Weighted clusters for a compass-type model on the kagome lattice with fully connected hexagons, K = (1, 1, 1)

Spins 1/2 with Pauli matrices σ = (X, Y, Z) sit on the infinite kagome lattice with fully connected hexagons. Its 2D cell has three sites (A1 to A3), and A2(0,1) is A2 shifted by (0,1) cells. Each cell's 15 bonds form three symmetry classes:
class 1, K₁ = 1: x-bonds A1–A2, A1–A2(0,1), A1–A3, A1–A3(−1,1), A2–A3, A2–A3(−1,0) (making a connected net)
class 2, K₂ = 1: x-bonds A1–A2(1,0), A1–A2(−1,1), A1–A3(−1,0), A1–A3(0,1), A2–A3(0,−1), A2–A3(−1,1) (second neighbours, making separate nets)
class 3, K₃ = 1: y-bonds A1–A1(1,0), A2–A2(1,−1), A3–A3(0,1) (diameters of the hexagons, making chains)
H = Σ K σᵞᵢσᵞⱼ counts each bond once. Here γ is the bond's own axis. Bound the ground-state energy per site, e.

Bounds are rounded outwards (lower ones down, upper ones up). Unless stated otherwise, gaps and percentages come from the printed numbers.

Let k₁, k₂, k₃ be the means of ⟨σᵞσᵞ⟩ over each class. Then e = 2k₁ + 2k₂ + k₃. A site's half of its bonds splits by axis into anticommuting sums, with norms (4, 1) at A1. Their squares add, so e ≥ −√(4² + 1²) ≥ −4.1232.

Any state bounds e from above. These repeat a unit along the given cell vectors, perhaps with commuting or disjoint gates on top, so that interval arithmetic can evaluate them on the infinite lattice.
optimized unit | repeated by | e ≤
six unentangled spins | (1,0) (1,−2) | −1.6666
six spins with 30 commuting gates exp(−iθSᶻSᶻ), one a bond, in local axes | (1,0) (1,−2) | −1.7080
one 16-site and one 2-site cluster | (2,−2) (1,2) | −1.6905
one 12-site cluster joined by three 4-site gates | (2,0) (0,2) | −1.7128

For Anderson's cluster bound, spread one cell's total couplings, 6 for k₁, 6 for k₂ and 3 for k₃, over the matching terms in a cluster, to make an operator W. Averaged over its symmetry copies, ⟨W⟩ = 3e in the ground state, so e ≥ λ/3 for its lowest eigenvalue λ. The weights can be tuned, and other terms added with weights that cancel over equivalent places, since neither changes that average. These are six of 50 clusters tried with tuned weights, each the best trade-off of bound and simplicity in its size range, except II, picked as a weaker contrast:
I, a tetrahedron with one of its 20 neighbours: A1, A3, A2(1,0), A3(0,1), A3(0,−1)
II, a 6-site simplex: A1, A3, A1(1,0), A2(1,0), A2(0,1), A3(0,1)
III, a 5-site simplex with two of its 22 neighbours: A1, A3, A1(1,0), A2(1,0), A3(0,1), A2(0,1), A2(2,−1)
IV, a class-2 triangle with six of its 18 neighbours: A1, A2(1,0), A3(0,1), A3, A1(1,0), A2(0,1), A1(−1,0), A3(0,2), A2(2,−1)
V, a class-2 bond with eight of its 14 neighbours and one further site: A1, A2(1,0), A3, A3(0,1), A3(0,−1), A1(1,0), A2(0,1), A2, A1(1,−1), A1(−1,0), A2(2,−1)
VI, a tetrahedron with nine of its 19 neighbours: A1, A3, A1(1,0), A2(1,0), A1(1,−1), A2(0,1), A3(0,1), A2, A3(1,0), A2(1,−1), A3(1,−1), A3(0,−1), A2(2,−1)

The table has certified lower bounds on e, with the number of free weights in brackets. The gap is from a row's best bound to the best trial state's energy, relative to that energy's magnitude, 1.7128.
cluster | sites | bonds by class | equal weights | tuned weights | added pair terms | added four-site terms | gap | seconds
I | 5 | 2+3+2 | −2.7682 | −2.0346 (2) | −2.0346 (6) | none free | 19% | 0.1
II | 6 | 6+6+3 | −2.0551 | none free | none free | none free | 20% | 0.2
III | 7 | 6+6+4 | −2.0168 | −1.9868 (7) | −1.8633 (21) | −1.8379 (150) | 7.3% | 1
IV | 9 | 6+6+6 | −1.8997 | −1.8856 (2) | −1.8222 (6) | −1.8219 (30) | 6.4% | 1
V | 11 | 10+11+6 | −2.1307 | −1.8301 (13) | −1.8068 (63) | not run | 5.5% | 14
VI | 13 | 17+14+7 | −2.0459 | −1.8321 (18) | not run | not run | 7.0% | 32
On V, tuned weights close 72% of the gap from −2.1307 and added pair terms 5.6%. The 11 sites of V beat the 13 of VI by 0.0253.

Number the sites of V from 1 to 11. Each row's terms share its weight evenly.
for | terms | equal weight | mean in a ground state of that W | tuned weight
k₁ | 1–3, 2–3 | 1.2 | −0.050 | 2.47
k₁ | 1–7, 2–6 | 1.2 | −0.857 | 0.87
k₁ | 1–8, 2–9 | 1.2 | −0.907 | 1.18
k₁ | 3–8, 3–9 | 1.2 | 0.000 | 1.34
k₁ | 4–6, 4–7 | 1.2 | −0.048 | 0.14
k₂ | 1–2 | 6/11 | −0.835 | 1.32
k₂ | 1–4, 2–4 | 12/11 | −0.054 | 2.17
k₂ | 3–6, 3–7 | 12/11 | −0.044 | 1.85
k₂ | 5–8, 5–9 | 12/11 | 0.000 | 0.07
k₂ | 6–7 | 6/11 | −0.879 | 0.54
k₂ | 8–9 | 6/11 | −1.000 | 0.05
k₂ | 8–10, 9–11 | 12/11 | −0.956 | 0
k₃ | 1–6, 2–7 | 1 | −0.292 | 1.04
k₃ | 1–10, 2–11 | 1 | −0.267 | 0.9
k₃ | 3–4 | 0.5 | −0.965 | 0.46
k₃ | 3–5 | 0.5 | −0.971 | 0.6
Equal weights let k₂ be −1.000 on 8–9 but 0.000 on the equivalent 5–8. Tuning gives these two terms the weights 0.050 and 0.035, and both means become −0.317 in a mixture of the tuned W's lowest states. With these rounded weights, interval Cholesky factorization proves W ≥ −5.4927, so e ≥ −1.8309. The table's −1.8301 comes from a separate certificate, with the weights tuned to seven decimals.

That optimum still tells apart operators that the lattice makes equivalent. Added terms equalize the sets (a), (b) and (c) in turn, each the best of up to four tried, using eight of the 50 further free weights.
set | added terms | mean just before its turn | weight
(a) | X₁X₅, X₂X₅ | −0.135 | 0.699
(a) | X₃X₁₀, X₃X₁₁ | −0.087 | 0.006
(a) | X₄X₈, X₄X₉ | −0.309 | −0.376
(a) | X₆X₈, X₇X₉ | −0.301 | −0.197
(a) | X₆X₁₁, X₇X₁₀ | −0.218 | −0.132
(b) | X₁X₆, X₂X₇ | 0.677 | 0.292
(b) | X₂X₁₁, X₁X₁₀ | 0.609 | −0.335
(b) | X₃X₄ | 0.634 | 0.091
(b) | X₃X₅ | 0.590 | −0.048
(c) | X₁X₉, X₂X₈ | 0.588 | −0.263
(c) | X₇X₈, X₆X₉ | 0.648 | 0.263
The 16 earlier weights are now 2.086, 1.124, 1.111, 1.125, 0.554, 1.213, 1.916, 1.812, 0.215, 0.764, −0.037, 0.117, 1.296, 0.699, 0.558, 0.447. With this rounding, W ≥ −5.4273, so e ≥ −1.8091, a gain of 0.0218. With unrounded weights, the three steps bring 73%, 14% and 13% of the gain. The table's −1.8068 comes from a separate certificate, with all 63 free weights tuned to seven decimals.

The best lower bound is the table's entry for V with added pair terms, whose certificate isn't printed. So −1.8068 ≤ e ≤ −1.7128, which is 0.0462 to 0.1402 below the unentangled state's −1.6666.
uncertified mean | optimum of cluster V | best trial state | difference × coefficient in e
k₁ | −0.3122 | −0.3224 | −0.0204
k₂ | −0.3170 | −0.3222 | −0.0104
k₃ | −0.5483 | −0.4238 | 0.1245
The last column adds up to 0.0937, which differs from cluster V's gap of 0.0940 owing to rounding.

Retuning cluster V, without added terms, at other values of K₂ gives these bounds, beside its uncertified means:
K₂ | e ≥ | k₁ | k₂ | k₃
0.25 | −1.3841 | −0.28 | −0.25 | −0.70
0.5 | −1.5220 | −0.30 | −0.29 | −0.63
0.75 | −1.6734 | −0.31 | −0.31 | −0.60
1.25 | −1.9897 | −0.31 | −0.32 | −0.56
1.5 | −2.1510 | −0.32 | −0.32 | −0.54
2 | −2.4768 | −0.32 | −0.33 | −0.53
Used as a trial state at another K₂, the original ground state has energy e + (2k₂)(K₂ − 1), which can't be below that row's bound. Since e ≤ −1.7128, K₂ = 2 gives k₂ ≥ (−2.4768 + 1.7128)/2 ≥ −0.382 and K₂ = 0.25 gives k₂ ≤ (−1.3841 + 1.7128)/(−1.5) ≤ −0.219.